Ground-state bootstrap of a triangle of quartic oscillators

On the whole of ℝ³, with ħ = 1, H = ½(p_x² + p_y² + p_z²) + V and
  V = (x⁴ + y⁴ + z⁴) + 0.5[(x² − y²)² + (y² − z²)²] + 2(x − z)² − 0.5x.
Bound the ground energy E₀ on both sides.

Bounds, including derived ones, are rounded outwards (lower ones down, upper ones up). Widths, growth factors and percentages come from the printed numbers, and keep two significant digits.

Expanded, V = 1.5x⁴ − x²y² + 2y⁴ − y²z² + 1.5z⁴ + 2x² − 4xz + 2z² − 0.5x. The ground state is invariant under y → −y. The partial derivatives of V are
  V_x = 6x³ − 2xy² + 4x − 4z − 0.5
  V_y = −2x²y + 8y³ − 2yz²
  V_z = −2y²z + 6z³ − 4x + 4z
Stationarity, ⟨[H, O]⟩ = 0, gives
  O = xp_x: ⟨p_x²⟩ = 6⟨x⁴⟩ − 2⟨x²y²⟩ + 4⟨x²⟩ − 4⟨xz⟩ − 0.5⟨x⟩
  O = yp_y: ⟨p_y²⟩ = −2⟨x²y²⟩ + 8⟨y⁴⟩ − 2⟨y²z²⟩
  O = zp_z: ⟨p_z²⟩ = −2⟨y²z²⟩ + 6⟨z⁴⟩ − 4⟨xz⟩ + 4⟨z²⟩
  O = p_x: 6⟨x³⟩ − 2⟨xy²⟩ + 4⟨x⟩ − 4⟨z⟩ − 0.5 = 0
  O = p_z: −2⟨y²z⟩ + 6⟨z³⟩ − 4⟨x⟩ + 4⟨z⟩ = 0
So E₀ = ⟨ε⟩, with ε = 4.5x⁴ − 3x²y² + 6y⁴ − 3y²z² + 4.5z⁴ + 4x² − 8xz + 4z² − 0.75x.

Every state has ⟨O†O⟩ ≥ 0, and the ground state also has ⟨O†[H, O]⟩ ≥ 0, as O cannot lower its energy. For O = ∂_x + W, with a polynomial W, these are ⟨P⟩ ≥ 0 and ⟨N⟩ ≥ 0, where
  P = xV_x + W² − W_x, N = ½V_xx − 2WV_x + 0.5|∇W|², and likewise in the other variables.

From below:
  O = ∂_x − 0.2 + 2x − z + 0.3x² − 0.1y² + 0.1z²: P₁ = 6.09x⁴ − 2.06x²y² + 0.06x²z² + 0.01y⁴ − 0.02y²z² + 0.01z⁴ + 1.2x³ − 0.6x²z − 0.4xy² + 0.4xz² + 0.2y²z − 0.2z³ + 7.88x² − 8xz + 0.04y² + 0.96z² − 1.9x + 0.4z − 1.96
  O = ∂_y + 1.3y: P₂ = −2x²y² + 8y⁴ − 2y²z² + 1.69y² − 1.3
  O = ∂_z − x + 2z + 0.1x² − 0.1y² + 0.1z²: P₃ = 0.01x⁴ − 0.02x²y² + 0.02x²z² + 0.01y⁴ − 2.02y²z² + 6.01z⁴ − 0.2x³ + 0.4x²z + 0.2xy² − 0.2xz² − 0.4y²z + 0.4z³ + x² − 8xz + 8z² − 0.2z − 2
  ε − 0.5P₁ − 0.5P₂ − 0.5P₃ = 1.45x⁴ − 0.96x²y² − 0.04x²z² + 1.99y⁴ − 0.98y²z² + 1.49z⁴ − 0.5x³ + 0.1x²z + 0.1xy² − 0.1xz² + 0.1y²z − 0.1z³ − 0.44x² − 0.865y² − 0.48z² + 0.2x − 0.1z + 2.63
This equals 2.25 + vᵀGv, where the positive pivots of G's Gaussian elimination show that it is a sum of squares:
  v = (z², y², x², z, x, 1), G = [1.49, −0.49, −0.02, −0.05, −0.05, −0.28; −0.49, 1.99, −0.48, 0.05, 0.05, −0.4325; −0.02, −0.48, 1.45, 0.05, −0.25, −0.28; −0.05, 0.05, 0.05, 0.08, 0, −0.05; −0.05, 0.05, −0.25, 0, 0.12, 0.1; −0.28, −0.4325, −0.28, −0.05, 0.1, 0.38], pivots ≈ 1.5, 1.8, 1.3, 0.075, 0.073, 0.019
Hence E₀ ≥ 2.25.

From above:
  O = ∂_x + 3.5x + 0.1z: N₄ = −42x⁴ − 1.2x³z + 14x²y² + 0.4xy²z − 19x² + 27.2xz − y² + 0.8z² + 3.5x + 0.1z + 8.13
  O = ∂_y + 3.6y: N₅ = 14.4x²y² − 57.6y⁴ + 14.4y²z² − x² + 12y² − z² + 6.48
  O = ∂_z + 0.1x + 3.5z: N₆ = 0.4xy²z − 1.2xz³ + 14y²z² − 42z⁴ + 0.8x² + 27.2xz − y² − 19z² + 8.13
  −ε − 0.15N₄ − 0.14N₅ − 0.15N₆ − 0.07V_x − 0.05V_z = 1.8x⁴ + 0.18x³z − 1.116x²y² − 0.12xy²z + 0.18xz³ + 2.064y⁴ − 1.116y²z² + 1.8z⁴ − 0.42x³ + 0.14xy² + 0.1y²z − 0.3z³ − 1.13x² − 0.16xz − 1.38y² − 1.13z² + 0.145x + 0.065z − 3.3112
This equals −4.4 + vᵀGv:
  v = (z², y², xz, x², z, x, 1), G = [1.8, −0.558, 0.09, −0.02, −0.15, −0.002, −0.58; −0.558, 2.064, −0.06, −0.558, 0.05, 0.07, −0.69; 0.09, −0.06, 0.04, 0.09, 0.002, −0.021, −0.067; −0.02, −0.558, 0.09, 1.8, 0.021, −0.21, −0.59; −0.15, 0.05, 0.002, 0.021, 0.03, −0.013, 0.0325; −0.002, 0.07, −0.021, −0.21, −0.013, 0.05, 0.0725; −0.58, −0.69, −0.067, −0.59, 0.0325, 0.0725, 1.0888], pivots ≈ 1.8, 1.9, 0.035, 1.4, 0.015, 0.018, 0.049
Hence E₀ ≤ 4.4.

Give weight 1 to x, y and z and weight 2 to each momentum. Both conditions, for all O up to a total weight, and stationarity, for products of two such O, form a semidefinite program in the moments. Its least and greatest ⟨H⟩ bound E₀, and its duals are checked exactly. The width between the bounds is relative to the zero-point energy, E₀ − min V ≈ 3.13.

constraints | free moments | lower | upper | width | seconds
⟨V⟩ with position moments only | 21 | −0.1443 | none | — | 0.02
weight 2, without ⟨O†[H, O]⟩ ≥ 0 | 18 | 2.34 | none | — | 0.03
weight 2 (13 operators) | 28 | 2.34 | 4.26 | 0.61 | 0.06
weight 3 (32 operators) | 78 | 2.9824 | 3.061 | 0.025 | 0.4
weight 4 (71 operators) | 149 | 2.989177 | 2.9906 | 4.5×10⁻⁴ | 4
weight 5 (140 operators) | 297 | 2.98923599 | 2.9892398 | 1.2×10⁻⁶ | 46

Trial states give E₀ ≤ 3.12 (Hartree product) and E₀ ≤ 2.98923635 (24 oscillator states a variable). The bootstrap's upper bound passes the first at weight 3.

With constraints left out at weight 3, each bound's distance from the opposite end of the best interval, [2.98923599, 2.98923635], grows by the factor in brackets:

restriction | lower | upper
no O above weight 2 mixes variables | 2.929 (×8.8) | 3.11 (×1.7)
no O above weight 2 mixes three variables | 2.9824 (×1.0) | 3.062 (×1.0)
⟨O†O⟩ only without momenta | 1.39 (×230) | 4.00 (×14)
⟨O†[H, O]⟩ ≥ 0 only to weight 2, stationarity kept | 2.34 (×95) | 4.26 (×18)
no O of weight 3 acts on x | 2.80 (×28) | 3.33 (×4.7)

The same constraints bound other means. The further columns are uncertified.

mean of | certified at weight 3 | a loose optimum at weight 2, without ⟨O†[H, O]⟩ ≥ 0 | Hartree product state
x | [0.096, 0.118] | 0.070 | 0.11
z | [0.051, 0.073] | 0.032 | 0.068
x² | [0.220, 0.234] | 0.32 | 0.20
y² | [0.231, 0.256] | 0.38 | 0.24
z² | [0.214, 0.227] | 0.32 | 0.20
x²y² | [0.053, 0.069] | 0.12 | 0.049
y²z² | [0.052, 0.068] | 0.12 | 0.048
xz | [0.067, 0.080] | 0.15 | 0.0077
x⁴ | [0.138, 0.150] | 0.11 | 0.12

O = y + 0.01xy + 0.02yz + 0.04x²y + 0.05xyz has zero mean, ⟨O[H, O]⟩ ≤ 0.5168 and ⟨O²⟩ ≥ 0.2392, so E₁ − E₀ ≤ 2.161 (diagonalization gives 1.744). The variance of x is at least 0.206, so the dipole sum rule makes its polarizability at least 4 × 0.206² ≥ 0.169. A Gaussian with variances 0.19, 0.23 and 0.19, centred at (0.11, 0, 0.06), gives E₀ ≤ 3.148, above the best upper bound by 5.1% of the zero-point energy.